Casimir bounds for Mn₆ as a sawtooth ring of 3 triangles

Site 1 is Mn³⁺ (s = 2); sites 2…6 are Mn²⁺ (s = 5/2). H = Σ J Sᵢ·Sⱼ over 9 bonds (model values, cm⁻¹):
J = 6 on 3–5
J = −4 on 1–2, 1–6
J = 2 on 1–3, 1–5, 2–3, 3–4, 4–5, 5–6
Bound E₀, the lowest of its 38,880 energies, by splitting H into solvable pieces.

Bounds are rounded outwards (lower ones down, upper ones up). Gaps, the slack and its shares come from the printed numbers.

If H is a sum of pieces, E₀ is at least the sum of their lowest eigenvalues. S(A) sums the spins on the sites A, so S(A)² = Σ s(s+1) + 2Σ Sᵢ·Sⱼ. Two such spins of sizes a and b, coupled to c (written a ⊗ b → c), have S(A)·S(B) = [c(c+1) − a(a+1) − b(b+1)]/2. Images are under (2 6)(3 5).

Minimizing each bond, E₀ ≥ −2×4×2×(5/2) − 2×2×2×(5/2 + 1) − 4×2×(5/2)×(5/2 + 1) − 6×(5/2)×(5/2 + 1) = −190.5. That would need S₃·S(1,2,4,5) = −7 − 3×8.75 = −33.25, below its minimum −26.25.

A star is a site with some of its neighbours. A linear program shares the couplings among stars:
  2 S₃·S(1,2,4,5) ≥ −2×(5/2)×(19/2 + 1) = −52.5; likewise S₅·S(1,3,4,6)
  −4 S₁·S₂ ≥ −4×2×(5/2) = −20; likewise S₁·S₆
  2 S₃·S₅ ≥ −2×(5/2)×(5/2 + 1) = −17.5
Pairs in several pieces get their full J: 3×2 = 6 on 3–5 (and pairs equivalent by symmetry). So E₀ ≥ −2×52.5 − 2×20 − 17.5 = −162.5. No weights do better: ⟨Sᵢ·Sⱼ⟩ = 5 on 1–2, 1–6; −5 on 1–3, 1–5; −6.25 on 2–3, 3–4, 4–5, 5–6; −8.75 on 3–5 obeys all such inequalities at this energy. But it makes S(3,4,5)² = 26.25 + 2×(−2×6.25 − 8.75) = −16.25, below its minimum 0.75.

Adding triangles:
  S(1,3,5)² ≥ 0
  S₃·S(2,5) ≥ −(5/2)×(5 + 1) = −15; likewise S₅·S(3,6)
  S(3,4,5)² ≥ (1/2)×(3/2) = 0.75
  −4 S₁·S₂ ≥ −4×2×(5/2) = −20; likewise S₁·S₆
  S₂·S₃ ≥ −(5/2)×(5/2 + 1) = −8.75; likewise S₅·S₆
Pairs in several pieces get their full J: 2×1 = 2 on 2–3; 2×2 + 2×1 = 6 on 3–5 (and pairs equivalent by symmetry). Subtract the squares' s(s+1) terms, 1×6 + 5×8.75 = 49.75. So E₀ ≥ −2×15 + 0.75 − 2×20 − 2×8.75 − 49.75 = −136.5. Bicliques such as S(1,3)·S(2,5) gain nothing.

S(A)², S(B)² and S(A)·S(B) commute, so mixed pieces are solvable too, bonded or not:
  (11/10) S(3,5)·S(1,2,4,6) + (87/40) S(3,5)² + (1/10) S(1,2,4,6)² is least at 2 ⊗ 19/2 → 15/2: (11/10)×(−21) + (87/40)×6 + (1/10)×(399/4) = −3/40
  −(1/10) S(1,2)·S(4,5,6) + (1/40) S(1,2)² + (1/20) S(4,5,6)² is least at 9/2 ⊗ 9/2 → 9: −(1/10)×(81/4) + (1/40)×(99/4) + (1/20)×(99/4) = −27/160 [2 images]
  (7/10) S(1,4)·S(3,5) − (1/10) S(1,4)² + (33/40) S(3,5)² is least at 9/2 ⊗ 2 → 5/2: (7/10)×(−11) − (1/10)×(99/4) + (33/40)×6 = −209/40
  −(1/5) S₂·S(1,4,5) + (1/20) S(1,4,5)² is least at 5/2 ⊗ 5 → 15/2: −(1/5)×(25/2) + (1/20)×30 = −1 [2 images]
  −(3/10) S₂·S(1,5,6) + (1/10) S(1,5,6)² is least at 5/2 ⊗ 3 → 11/2: −(3/10)×(15/2) + (1/10)×12 = −21/20 [2 images]
  −(77/20) S₁·S(2,6) + (4/5) S(2,6)² is least at 2 ⊗ 4 → 6: −(77/20)×8 + (4/5)×20 = −74/5
  −(1/2) S₂·S(5,6) + (3/10) S(5,6)² is least at 5/2 ⊗ 2 → 9/2: −(1/2)×5 + (3/10)×6 = −7/10 [2 images]
Pairs in several pieces get their full J: 2×1/5 + 1/20 − 1/10 − 1/5 − 3/10 − 77/20 = −4 on 1–2; 11/10 + 7/10 + 1/5 + 1/10 − 1/10 = 2 on 1–3; 1/5 + 2×1/10 − 2×1/10 − 1/5 = 0 on 1–4; 11/10 + 3/5 + 1/5 + 1/10 = 2 on 2–3; 1/5 + 1/10 − 1/10 − 1/5 = 0 on 2–4; 11/10 − 1/10 − 1/5 − 3/10 − 1/2 = 0 on 2–5; 8/5 + 1/5 − 2×1/10 − 2×3/10 − 2×1/2 = 0 on 2–6; 11/10 + 7/10 + 2×1/10 = 2 on 3–4; 87/20 + 33/20 = 6 on 3–5 (and pairs equivalent by symmetry). Subtract the squares' s(s+1) terms, (199/20)×(35/4) + (7/20)×6 = 7133/80. So E₀ ≥ −3/40 − 2×27/160 − 209/40 − 2×1 − 2×21/20 − 74/5 − 2×7/10 − 7133/80 = −1151/10.

Any state's mean energy bounds E₀ from above. A collinear state with 3 down frustrates 1–5, 4–5, 5–6 and gives −37.5 − 2×20 − 2×12.5 − 10 + 10 + 2×12.5 = −77.5. In a coupled state Sᵢ acts as gᵢS(A) (projection theorem), with g = 1 at first. Joining A to B adds the energy K times the product S(A)·S(B), where K = Σ J gᵢgⱼ over the bonds between them:
  Align S(1,2,4,6) to 19/2: g = 4/19 for s = 2 and 5/19 for s = 5/2, inner bonds −2×4×5 = −40.
  S₃ with S₅, 5/2 ⊗ 5/2 → 2: product (6 − 8.75 − 8.75)/2 = −5.75, K = 6, energy −34.5; g scales by 1/2 and 1/2.
  S(1,2,4,6) with S(3,5), 19/2 ⊗ 2 → 15/2: product (63.75 − 99.75 − 6)/2 = −21, K = 2×2×(4/19)×(1/2) + 4×2×(5/19)×(1/2) = 28/19, energy −588/19.
So E₀ ≤ −40 − 34.5 − 588/19 = −4007/38, with S = 15/2.

method | certified E₀ | relative gap to −110.78
9 bonds | ≥ −190.50 | 72%
+ 36 stars | ≥ −162.50 | 47%
+ 4 triangles | ≥ −136.50 | 23%
+ 3 bicliques | ≥ −136.50 | 23%
11 pieces as above | ≥ −115.10 | 3.9%
best mixed pieces found (<0.1 s) | ≥ −114.54 | 3.4%
SDP, ⟨O†O⟩ ≥ 0 for O linear in the spins (9 moments, <0.1 s) | ≥ −140.16 | 27%
SDP, O quadratic (75 moments, <0.1 s) | ≥ −111.96 | 1.1%
collinear | ≤ −77.50 | 30%
coupled | ≤ −105.44 | 4.8%
diagonalization (blocks ≤ 530, 0.2 s) | −110.79 to −110.78 | 0

Uncertified ⟨Sᵢ·Sⱼ⟩, averaged over images, in the ground state (coupled state in brackets): 4.66 (5.00) on 1–2, −1.85 (−2.21) on 1–3, −4.62 (−2.76) on 2–3, −2.36 (−2.76) on 3–4, −6.36 (−5.75) on 3–5. The last split's slack, −110.78 + 115.1 = 4.32, divides among its pieces by how far their means in that state (from unrounded correlations) exceed their minima:
piece | mean | minimum | share with images
−0.5 S₂·S(5,6) + 0.3 S(5,6)² | 0.07 | −0.7 | 36%
1.1 S(3,5)·S(1,2,4,6) + 2.175 S(3,5)² + 0.1 S(1,2,4,6)² | 0.79 | −0.075 | 20%
0.7 S(1,4)·S(3,5) − 0.1 S(1,4)² + 0.825 S(3,5)² | −4.43 | −5.225 | 18%
−0.3 S₂·S(1,5,6) + 0.1 S(1,5,6)² | −0.86 | −1.05 | 9%
−3.85 S₁·S(2,6) + 0.8 S(2,6)² | −14.53 | −14.8 | 6%
−0.1 S(1,2)·S(4,5,6) + 0.025 S(1,2)² + 0.05 S(4,5,6)² | −0.05 | −27/160 | 5%
−0.2 S₂·S(1,4,5) + 0.05 S(1,4,5)² | −0.89 | −1 | 5%
Rounding makes the shares total 99%.

Diagonalization finds S = 15/2 for the ground state. It puts other total spins, led by 13/2, above −110.35, so at least 0.43 cm⁻¹ higher.